Pairing of 11 active electrons in Hückel levels of a truncated icosahedron: quasi-spin bounds

Above a frozen core, the model keeps four levels (h_u, t_1u, t_1g, h_g) at ε = 0, 0.76, 1, 1.92 (in model units), with room for 5, 3, 3, 5 time-reversed pairs. Of the 11 electrons, one in t_1u stays unpaired (seniority 1), and its fixed energy 0.76 is left out. With p_j pairs in level j, and S₊ = Σ S_j₊ creating a pair in any state,
H = 1.52 p₂ + 2 p₃ + 3.84 p₄ − G S₊S₋, G = 0.6.
Bound the lowest energy E in this sector.

Bounds are rounded outwards (lower ones down, upper ones up), and the terms that go into them to the safe side. Gaps come from the printed numbers, unless stated otherwise.

Blocking leaves Ω = 5, 2, 3, 5 places for 5 pairs. The levels are quasi-spins 5/2, 1, 3/2, 5/2, with S_j₊S_j₋ = p_j(Ω_j − p_j + 1). The Fermi sea p = (5, 0, 0, 0) gives E ≤ 0 − 0.6·(5·1) = −3. The total quasi-spin is ≤ 15/2, so its Casimir gives S₊S₋ ≤ 5·11 = 55 and E ≥ 0 − 0.6·55 = −33. The state φ that attains 55 fills each level to 1/3, and has energy (1/3)·28.24 − 33 ≤ −23.58.

Pair vibrations (RPA). Close the lowest level, with five pairs and energy 0. Let b = S_j₋/√Ω_j above and S_j₊/√Ω_j below. Then b†b is at most the number of excitations and [b, b†] ≤ 1, so Bogoliubov's sum of squares for true bosons, if stable, still bounds H from below. Give the bosons the coupling 0.075, and bound the other 0.525 of G by the Casimir. The modes solve
5/z + 2/(1.52 − z) + 3/(2 − z) + 5/(3.84 − z) = 1/0.075.
At z = 0.735 the left side is at most 6.8028 + 2.5478 + 2.3716 + 1.6104 < 1/0.075, so this chemical potential is stable, and the root below that is ≤ 0.735. Its shift from the closed level gives the zero-point energy, so E ≥ 0 − (0.735 − 0) − 0.525·55 ≥ −29.61.

Schur complement. The state φ draws 5 of 15 places without replacement, so its energy variance is (5·10/14)·[90.3488/15 − (28.24/15)²] ≤ 8.853. Orthogonal to φ the quasi-spin is ≤ 13/2, so S₊S₋ ≤ 4·10 and H ≥ 0 − 0.6·40 = −24. With φ's energy rounded down, the lower root of (−23.587 − E)(−24 − E) = 8.853 gives E ≥ −26.78.

Barta. No off-diagonal element of H is positive, so E is at least the least local energy Hψ/ψ of any ψ > 0. With the amplitude Π x_j^p_j on each placement of the 5 pairs, Hψ/ψ = Σ 2ε_j p_j − G[5 + (Σ p_j/x_j)(Σ (Ω_j − p_j) x_j)]. For x = 1, 0.823, 0.791, 0.658, the five lowest of the 42 fillings p and the highest are
(5, 0, 0, 0): 0 − 0.6·(5 + 5·7.309) ≥ −24.927
(3, 2, 0, 0): 3.04 − 0.6·(5 + 5.4302·7.663) ≥ −24.927
(0, 0, 0, 5): 19.2 − 0.6·(5 + 7.5988·9.019) ≥ −24.921
(0, 2, 3, 0): 9.04 − 0.6·(5 + 6.2229·8.29) ≥ −24.913
(4, 1, 0, 0): 1.52 − 0.6·(5 + 5.215067·7.486) ≥ −24.904
(2, 0, 0, 3): 11.52 − 0.6·(5 + 6.55928·8.335) ≥ −24.283
So E ≥ −24.927.

Two-level pieces. Write H as a sum of three pieces, each with one step of the spectrum and a share of G, so that E is at least the sum of their minima. With q pairs above level k, a piece is tridiagonal in q, for two quasi-spins that Perron–Frobenius makes maximal.
k | piece | quasi-spins | q | lowest ≥
1 | 1.52 q − 0.252 S₊S₋ | 5/2, 5 | 0 to 5 | −9.301
2 | 0.48 q − 0.078 S₊S₋ | 7/2, 4 | 0 to 5 | −3.186
3 | 1.84 q − 0.27 S₊S₋ | 5, 5/2 | 0 to 5 | −12.402
Piece 1 has diagonal (−1.26, −3.016, −3.764, −3.504, −2.236, 0.04) and off-diagonal −0.252·(√50, 12, √216, √224, √150). Shifted by 9.301, its pivots are 8.04, 5.89, 3.98, 2.35, 1.02, 0.032 > 0.
Piece 2 has diagonal (−1.17, −1.392, −1.302, −0.9, −0.186, 0.84) and off-diagonal −0.078·(√120, √224, √270, √240, √140). Shifted by 3.186, its pivots are 2.02, 1.43, 0.932, 0.524, 0.213, 0.023 > 0.
Piece 3 has diagonal (−8.1, −7.07, −4.96, −1.77, 2.5, 7.85) and off-diagonal −0.27·(√150, √224, √216, 12, √50). Shifted by 12.402, its pivots are 4.30, 2.79, 1.59, 0.725, 0.424, 12 > 0.
Summing all three, E ≥ −24.889.

The projected BCS state (S₁₊ + 0.84 S₂₊ + 0.79 S₃₊ + 0.65 S₄₊)⁵|blocked⟩/5! has a squared norm of about 441, the t⁵ coefficient of (1 + t)⁵ (1 + 0.7056 t)² (1 + 0.6241 t)³ (1 + 0.4225 t)⁵. It has ⟨p⟩ ≈ 2.18, 0.693, 0.952, 1.17 and, from unrounded values, Σ 2ε_j⟨p_j⟩ ≤ 7.46782 and ⟨S₊S₋⟩ ≥ 53.37856, so E ≤ 7.46782 − 0.6·53.37856 ≤ −24.5593. Barta's least and greatest local energies Hψ/ψ for a converged ψ > 0 (42 components, 10 ms) give −24.5600 ≤ E ≤ −24.5599, with ⟨p⟩ ≈ 2.18, 0.689, 0.956, 1.18. That upper bound is a gain of 21.5599 on the sea, of which this projected state misses 0.0028%.

The column G = 0.6 gives the gap from each lower bound above to −24.5599, as a share of that gain. The other two use their own gains, and retuned, unrounded bounds.
method | G = 0.15 | G = 0.6 | G = 2.4 | time
Casimir | 359% | 39% | 8.3% | <1 ms
bosons | 151% | 23% | 5.2% | 70 ms
Schur | 287% | 10% | 0.075% | <1 ms
Barta | 49% | 1.7% | 0.087% | 50 ms
two-level pieces | 48% | 1.5% | 0.076% | 30 ms